Lower bounds from spin-reflection positivity for a nine-site piece of the triangular lattice in the attractive Hubbard model

The sites, with one orbital each, lie on a triangular grid:

 1   2       3
   4   5   6
 7   8   9

The 14 nearest-neighbour bonds are 1–2, 4–5–6, 7–8–9, 1–4, 2–4, 2–5, 3–6, 4–7, 4–8, 5–8, 5–9 and 6–9. The Hamiltonian is H = −t Σ hᵢⱼ + U Σ nᵢ↑nᵢ↓, where hᵢⱼ = Σσ (c†ᵢσ cⱼσ + h.c.) hops along a bond. Here t = 1 and U = −1, so energies are in units of t.

E(N) is the lowest energy of this finite lattice model with N electrons. We certify E(6) and its even neighbours.

Bounds are rounded outwards (lower ones down, upper ones up), unless marked ≈. Differences and percentages come from the printed numbers, and errors marked < are rounded up.

Every multiplet of 6 electrons has a state with three of each spin. Its amplitudes form an 84×84 matrix W, indexed by the up and down occupations a and b. H acts as L(W) = TW + WT + D∘W, where T is the one-body operator for three spinless fermions, ∘ multiplies entries and D(a, b) = −a·b. So D is minus a Gram matrix.

Replacing a Hermitian W by |W| can't raise that term and changes no other, so some lowest state has W₀ ⪰ 0 (Lieb). If W ≻ 0 and L(W) ⪰ eW, then E(6) tr(W₀W) = tr(W₀L(W)) ≥ e tr(W₀W). This matrix form of Barta's bound needs only 84×84 factorizations for 7,056 amplitudes. The one-electron levels are −3.6226, −1.7596, −1.0475, −0.3231, 0.5680, 1, 1.3117, 1.8040 and 2.0692. W = 1 has L(W) = 2T − 3, so the lowest three give e ≈ 2×(−6.4297) − 3 = −15.8594. The best determinant found gives −13.91885 and a converged Lanczos vector −14.01873. Errors below are measured from the latter, as shares of the correlation energy between the two, 0.09988.

The matrix exp(−βT) is a number-projected BCS state, and multiplying its entries by exp(−gD), a Gutzwiller factor, keeps it positive. With tr W² = 1 and δ = 10⁻⁷ added to the diagonal, the largest e and the Rayleigh quotient bracket E(6) (a dash is below −100):

β | g = 0 | g = 0.05 | g = 0.1 | g = 0.2 | g = 0.3
0.3 | [−14.70, −10.0] | [−14.74, −9.8] | [−14.77, −9.6] | [−14.83, −9.2] | [−14.89, −8.7]
0.5 | [−14.39, −12.1] | [−14.42, −12.0] | [−14.45, −11.8] | [−14.52, −11.4] | [−14.58, −11.0]
0.7 | [−18.1, −13.09] | [−14.26, −13.0] | [−14.28, −12.9] | [−14.34, −12.6] | [−14.41, −12.3]
1.5 | [–, −13.84] | [−33, −13.87] | [−16.6, −13.88] | [−14.13, −13.84] | [−14.19, −13.71]
3 | [–, −13.91] | [−51, −13.963] | [−33, −13.991] | [−34, −13.990] | [−35, −13.90]
10 | [–, −13.90] | [–, −13.957] | [–, −13.987] | [–, −13.991] | [–, −13.91]

The best lower bound here, at β = 1.5 and g = 0.2, errs by 111%, and the best upper bound, at β = 3 and g = 0.1, by 28%. The latter state's own lower bound is worse than that of W = 1. Lanczos vectors grown from W = 1 needn't be positive, so δ is tuned for their lower bounds.

steps | least eigenvalue of W | δ | E(6) ≥ | error | E(6) ≤ | error
4 | −0.04 | 0.1 | −14.49 | 472% | −12.558 | >1000%
8 | −0.01 | 0.1 | −14.21 | 191% | −13.934 | 85%
12 | −0.002 | 0.03 | −14.108 | 89% | −14.0161 | 2.6%
16 | −2×10⁻⁴ | 0.003 | −14.084 | 65% | −14.01849 | 0.24%
24 | 5×10⁻⁶ | 10⁻⁴ | −14.0200 | 1.3% | −14.01873 | <0.02%

After 61 Lanczos steps, W's eigenvalues begin 0.988, 0.094, 0.074, 0.050 and 0.049. With δ = 10⁻⁷ it proves −14.01874 ≤ E(6) ≤ −14.01873, in 0.03 s. Other sectors go the same way.

N | size of W | free electrons | E(N) ≥ | E(N) ≤ | E(N) − E(N − 2)
2 | 9 | −7.2452 | −7.4279 | −7.4278 | –
4 | 36 | −10.7644 | −11.3446 | −11.3445 | [−3.9168, −3.9166]
6 | 84 | −12.8594 | −14.0188 | −14.0187 | [−2.6743, −2.6741]
8 | 126 | −13.5056 | −15.5005 | −15.5003 | [−1.4818, −1.4815]
10 | 126 | −12.3696 | −15.4492 | −15.4491 | [0.0511, 0.0514]

So at N = 6 the next pair costs 1.1923 to 1.1928 more than the last, against 1.4488 for free electrons.